Weighted clusters for the spin-1/2 ring-exchange model on the frustrated bilayer kagome lattice, J = (0.2, 1, 0.6), K = 0.5

Spins 1/2 sit on the infinite frustrated bilayer kagome lattice. Its 2D cell has six sites (A1 to A6), and A3(−1,1) is A3 shifted by (−1,1) cells. Each cell's 27 bonds form three symmetry classes:
class 1, J₁ = 0.2: A1–A3, A1–A3(−1,1), A1–A5, A1–A5(0,1), A2–A4, A2–A4(1,−1), A2–A6, A2–A6(1,0), A3–A5, A3–A5(1,0), A4–A6, A4–A6(0,1) (in a layer, making separate nets)
class 2, J₂ = 1: A1–A4, A2–A3, A5–A6 (rungs, making dimers)
class 3, J₃ = 0.6: A1–A2, A1–A2(−1,1), A1–A6, A1–A6(0,1), A2–A5, A2–A5(1,0), A3–A4, A3–A4(1,−1), A3–A6, A3–A6(1,0), A4–A5, A4–A5(0,1) (diagonals between the layers, making a connected net)
H = Σ J Sᵢ·Sⱼ + K Σ R counts each bond once, with K = 0.5 and ħ = 1. Each cell has a term R on the rings A1–A2(−1,1)–A4–A3(−1,1), A1–A2–A4–A3, A1–A5–A4–A6, A1–A5(0,1)–A4–A6(0,1), A2–A5–A3–A6 and A2–A5(1,0)–A3–A6(1,0). It is the cyclic permutation of the four spins plus its inverse. Bound the ground-state energy per site, e.

Bounds are rounded outwards (lower ones down, upper ones up). Gaps and percentages come from the printed numbers.

Let c₁, c₂, c₃ be the means of ⟨S·S⟩ over each class and r that of ⟨R⟩ over the rings. Then e = 0.4 c₁ + 0.5 c₂ + 1.2 c₃ + 0.5 r. One bond has S·S = −3/4, 1/4 at total spin 0, 1, with levels −0.15, 0.05 in class 1; −0.75, 0.25 in class 2; −0.45, 0.15 in class 3. R lies between −2 and 2. Term by term, e ≥ −2 × 0.15 − (1/2) × 0.75 − 2 × 0.45 − 1 = −2.5750.

Any state bounds e from above. These repeat a unit along the given cell vectors, perhaps with commuting or disjoint gates on top, so that interval arithmetic can evaluate them on the infinite lattice.
optimized unit | repeated by | e ≤
six unentangled spins | (1,0) (0,1) | −0.415 + 10⁻⁶
two 12-site clusters | (2,−2) (1,1) | −1.3828
two 12-site clusters joined by six 4-site gates | (2,−4) (1,0) | −1.3850

For Anderson's cluster bound, spread one cell's total couplings, 2.4 for c₁, 3 for c₂, 7.2 for c₃ and 3 for r, over the matching terms in a cluster, to make an operator W. Averaged over its symmetry copies, ⟨W⟩ = 6e in the ground state, so e ≥ λ/6 for its lowest eigenvalue λ. The weights can be tuned, and other terms added with weights that cancel over equivalent places, since neither changes that average. These are six of 50 clusters tried with tuned weights, each the best trade-off of bound and simplicity in its size range, except II, picked as a weaker contrast:
I, A1 with five of its nine neighbours: A1, A3(−1,1), A5(0,1), A4, A2(−1,1), A3
II, a 6-site simplex: A1, A2, A3, A4, A5, A6
III, a 6-site simplex with two of its twelve neighbours: A1, A2, A3, A4, A5, A6, A5(1,0), A1(1,−1)
IV, a class-2 bond with its eight neighbours: A1, A4, A2, A3, A5, A6, A5(0,1), A6(0,1), A2(−1,1), A3(−1,1)
V, a class-1 triangle with nine of its 15 neighbours: A1, A3, A5, A2, A4, A6, A1(0,−1), A3(−1,0), A5(1,0), A5(0,1), A1(1,−1), A3(−1,1)
VI, A1 with its nine neighbours and six further sites: A1, A4, A3, A5, A5(0,1), A3(−1,1), A3(−1,0), A3(0,1), A5(1,0), A5(−1,1), A1(1,0), A1(−1,0), A2, A6, A6(0,1), A2(−1,1)

The table has certified lower bounds on e, with the number of free weights in brackets. The gap is from a row's best bound to the best trial state's energy, relative to 1.5100, that state's depth below the infinite-temperature energy 0.125.
cluster | sites | bonds by class | equal weights | tuned weights | added pair terms | added four-site terms | gap | seconds
I | 6 | 5+2+5 | −1.4017 | −1.3976 (9) | none free | −1.3968 (18) | 0.78% | 0.1
II | 6 | 6+3+6 | −1.4059 | none free | none free | none free | 1.4% | <0.1
III | 8 | 9+3+8 | −1.4265 | −1.3899 (10) | none free | −1.3899 (43) | 0.32% | 0.3
IV | 10 | 12+5+12 | −1.3980 | −1.3899 (4) | none free | −1.3899 (13) | 0.32% | 1
V | 12 | 15+3+12 | −1.4433 | −1.3893 (4) | none free | −1.3892 (22) | 0.28% | 0.9
VI | 16 | 20+5+16 | −1.4358 | −1.3895 (10) | −1.3891 (23) | not run | 0.27% | 38
On VI, tuned weights close 91% of the gap from −1.4358 and added pair terms 0.79%.

Number the sites of III from 1 to 8. Each row's terms share its weight evenly.
for | terms | equal weight | mean in a ground state of that W | tuned weight
c₁ | 1–3, 3–5 | 8/15 | 0.056 | 0.79
c₁ | 1–5 | 4/15 | 0.056 | 0.16
c₁ | 2–4, 2–6 | 8/15 | 0.056 | 0.68
c₁ | 3–7, 3–8 | 8/15 | 0.000 | 0.57
c₁ | 4–6 | 4/15 | 0.056 | 0.14
c₁ | 7–8 | 4/15 | −0.750 | 0.06
c₂ | 1–4, 5–6 | 2 | −0.741 | −2.61
c₂ | 2–3 | 1 | −0.741 | 5.61
c₃ | 1–2, 2–5 | 1.8 | −0.061 | 3.44
c₃ | 1–6, 4–5 | 1.8 | −0.061 | 0.32
c₃ | 2–7, 2–8 | 1.8 | 0.000 | 2.98
c₃ | 3–4, 3–6 | 1.8 | −0.061 | 0.46
r | 1–2–4–3, 2–5–3–6 | 2 | −1.966 | 4.12
r | 1–5–4–6 | 1 | −1.966 | −1.12
Equal weights let c₁ be −0.750 on 7–8 but 0.056 on the equivalent 4–6. Tuning gives these two terms the weights 0.060 and 0.14, and both means become 0.039 in a mixture of the tuned W's lowest states. For total Sᶻ = 0, 1, 2, 3, 4, W's lowest levels are −8.3393, −8.3393, −7.9695, −7.9552, 9.1500. With these rounded weights, interval Cholesky factorization proves W ≥ −8.3393, so e ≥ −1.3899.

The best lower bound is the table's entry for VI with added pair terms, whose certificate isn't printed. So −1.3891 ≤ e ≤ −1.3850, which is 0.9700 to 0.9741 below the unentangled state's −0.415. Diagonalizing 18 sites with periods (1,1) (1,−2) gives an uncertified −1.3886.
uncertified mean | optimum of cluster VI | best trial state | difference × coefficient in e
c₁ | 0.0355 | 0.0247 | −0.0043
c₂ | −0.7435 | −0.7456 | −0.0011
c₃ | −0.0371 | −0.0258 | 0.0136
r | −1.9739 | −1.9823 | −0.0042
The last column adds up to 0.0040, which differs from cluster VI's gap of 0.0041 owing to rounding.

Retuning cluster V, without added terms, at other values of K gives these bounds, beside its uncertified means:
K | e ≥ | c₁ | c₂ | c₃ | r
−0.1 | −0.4459 | 0.19 | −0.20 | −0.34 | 0.07
0.1 | −0.6281 | 0.13 | −0.67 | −0.15 | −1.67
0.3 | −0.9978 | 0.06 | −0.73 | −0.06 | −1.93
0.7 | −1.7854 | 0.03 | −0.75 | −0.03 | −1.99
0.9 | −2.1831 | 0.02 | −0.75 | −0.02 | −1.99
1.3 | −2.9807 | 0.01 | −0.75 | −0.01 | −2.00
Used as a trial state at another K, the original ground state has energy e + (r)(K − 0.5), which can't be below that row's bound. Since e ≤ −1.3850, K = 1.3 gives r ≥ (−2.9807 + 1.3850)/0.8 ≥ −1.995 and K = 0.3 gives r ≤ (−0.9978 + 1.3850)/(−0.2) ≤ −1.936.